Two-sided bounds for a Dirac particle in a Coulomb potential with a Gaussian well

In the continuum in three dimensions (ħ = c = 1, unit mass), the radial Dirac equations are G′ + κG/r = (1 + E − V)F and F′ − κF/r = (1 − E + V)G, with V = −0.3/r − 0.3e^(−0.05r²). The less singular solution is taken at r = 0. Bound the lowest level above −1 for κ = −3 (3d5/2), κ = 2 (3d3/2) and κ = −4 (4f7/2). Errors are relative to the binding energy 1 − E.

Bounds are rounded outwards (lower ones down, upper ones up). Errors come from the printed numbers.

Eliminating F shows that Q = ∫[(G′ + κG/r)²/(1 + E − V) + (1 − E + V)G²] dr vanishes on an eigenfunction. Its denominator is positive for E > −1, as V ≤ 0. Completing the square with any guess y(r) for −F/G gives Q ≥ ∫(1 + y²)(L − E)G² dr, where L = V + (1 − y² + y′ − 2κy/r)/(1 + y²). So E ≥ inf L. Since Q falls as E rises, any G with Q < 0 at a trial energy under 1 puts a level below it (Talman's minimax). Averages are taken in G². From a simple start, and with coefficients from convex optimization, each step adds the term that does best and can be rounded and proved in interval arithmetic, with near ties going to the shorter formula. A few of the others, picked by rank, are compared with it, using unrounded and uncertified optima. The tables give L at a few radii, the lower bound's error, and the time to round and prove it. Errors are measured from the middle of a validated node count's interval.

Take κ = −3 (3d5/2).
1. With y = 0.37 − 0.32r/√(100 + r²), y′ + 6y/r = 2.22/r − 0.64(350 + 3r²)/(100 + r²)^(3/2) and L ≥ 0.99313, tightest at r ≈ 4.9 and 22.
2. Adding r e^(−r) removes 32% of the error. That gain would be 91% as large with r/(1 + r²) and 13% with r/√(2500 + r²). With y = 0.32 − 0.274r/√(100 + r²) − 0.48r e^(−r), y′ + 6y/r = 1.92/r − 0.548(350 + 3r²)/(100 + r²)^(3/2) + 0.48(r − 7)e^(−r) and L ≥ 0.99366, tightest at r ≈ 23.
3. Adding e^(−0.1r) removes 69% of the error. That gain would be 80% as large with r/(2500 + r²) and 22% with 1/(5 + r). With y = 0.85 − 0.814r/√(100 + r²) − 0.72r e^(−r) − 0.43e^(−0.1r), y′ + 6y/r = 5.1/r − 1.628(350 + 3r²)/(100 + r²)^(3/2) + 0.72(r − 7)e^(−r) + 0.043(r − 60)e^(−0.1r)/r and L ≥ 0.99443, tightest at r ≈ 17 and 35.
A node count gives 0.9947712 < E < 0.9947713.
step | L(7) | L(19) | L(30) | L(45) | L(70) | error | time
1 | 1.00151 | 0.99325 | 0.99343 | 0.99405 | 0.99452 | 31% | 0.1 s
2 | 1.00289 | 0.99385 | 0.99392 | 0.99454 | 0.99506 | 21% | 0.2 s
3 | 0.99699 | 0.99447 | 0.99447 | 0.99460 | 0.99544 | 6.5% | 0.3 s
G = r³ e^(−0.11r) has ⟨V⟩ ≈ −0.0111169 and ⟨0.11²/(1.99492 − V)⟩ ≈ 0.0060318, whose sum is below −0.00508, so E ≤ 0.99492 (2.8%). G = r^2.07 e^(−0.0776r) has ⟨V⟩ ≈ −0.01164185 and ⟨(0.93/r + 0.0776)²/(1.994842 − V)⟩ ≈ 0.00648299, whose sum is below −0.005158, so E ≤ 0.994842 (1.4%). The Schrödinger equation gives about 0.9948221, rest mass included, which only the node count excludes.

Take κ = 2 (3d3/2).
1. With y = −0.09 − 2.7r e^(−r), y′ − 4y/r = 0.36/r + 2.7(3 + r)e^(−r) and L ≥ 0.9834, tightest at r ≈ 6.7 and ∞.
2. Adding r/(5 + r) removes 90% of the error. That gain would be 96% as large with e^(−0.1r). With y = −0.41 − 1.87r e^(−r) + 0.458r/(5 + r), y′ − 4y/r = 1.64/r + 1.87(3 + r)e^(−r) − 0.458(15 + 4r)/(5 + r)² and L ≥ 0.99345, tightest at r ≈ 5.7 and 24.
A node count gives 0.994543 < E < 0.994544.
step | L(5) | L(16) | L(28) | L(42) | L(70) | error | time
1 | 1.0013 | 0.9875 | 0.9860 | 0.9853 | 0.9847 | 204% | 90 ms
2 | 0.99508 | 0.99421 | 0.99353 | 0.99396 | 0.99451 | 20% | 0.2 s
G = r³ e^(−0.11r) has ⟨V⟩ ≈ −0.0111169 and ⟨(5/r − 0.11)²/(1.99487 − V)⟩ ≈ 0.0059860, whose sum is below −0.00513, so E ≤ 0.99487 (6.0%). G = r^1.69 e^(−0.0701r) has ⟨V⟩ ≈ −0.0133819 and ⟨(3.69/r − 0.0701)²/(1.99472 − V)⟩ ≈ 0.0080929, whose sum is below −0.00528, so E ≤ 0.99472 (3.2%).

Take κ = −4 (4f7/2).
1. With y = 0.03779 + 0.24r e^(−0.5r), y′ + 8y/r = 0.30232/r + 0.12(18 − r)e^(−0.5r) and L ≥ 0.997146, tightest at r ≈ 16 and ∞.
2. Adding e^(−0.1r) removes 96% of the error. That gain would be 99% as large with r/√(4 + r²). With y = 0.037564 + 0.234r e^(−0.5r) + 0.00242e^(−0.1r), y′ + 8y/r = 0.300512/r + 0.117(18 − r)e^(−0.5r) + 0.000242(80/r − 1)e^(−0.1r) and L ≥ 0.9971817, tightest at r ≈ 17, 42 and ∞.
3. Adding r e^(−0.02r) removes 38% of the error. That gain would be 85% as large with e^(−0.005r). With y = 0.03754 + 0.234r e^(−0.5r) + 0.00242e^(−0.1r) + 0.0000019r e^(−0.02r), y′ + 8y/r = 0.30032/r + 0.117(18 − r)e^(−0.5r) + 0.000242(80/r − 1)e^(−0.1r) + 0.000000038(450 − r)e^(−0.02r) and L ≥ 0.99718224, tightest at r ≈ 46 and 84.
A node count gives 0.9971831398 < E < 0.9971831399.
step | L(20) | L(40) | L(58) | L(80) | L(100) | error | time
1 | 0.997198 | 0.997195 | 0.997180 | 0.997172 | 0.997167 | 1.3% | 0.1 s
2 | 0.9971917 | 0.9971818 | 0.9971826 | 0.9971829 | 0.9971827 | 0.051% | 0.3 s
3 | 0.99719283 | 0.99718250 | 0.99718234 | 0.99718229 | 0.99718236 | 0.032% | 0.4 s
G = r⁴ e^(−0.075r) has ⟨V⟩ ≈ −0.0056253145 and ⟨0.075²/(1.99718325 − V)⟩ ≈ 0.0028085592, whose sum is below −0.00281675, so E ≤ 0.99718325 (0.0039%). G = r^3.97 e^(−0.0747r) has ⟨V⟩ ≈ −0.00564517859 and ⟨(0.03/r + 0.0747)²/(1.99718321 − V)⟩ ≈ 0.00282838028, whose sum is below −0.00281679, so E ≤ 0.99718321 (0.0025%).

Without the node counts, the best bounds above put E(2) − E(−3) between −0.0014 and 0.0003, which leaves the sign of this spin–orbit splitting open, and E(−4) − E(2) between 0.0024 and 0.0038.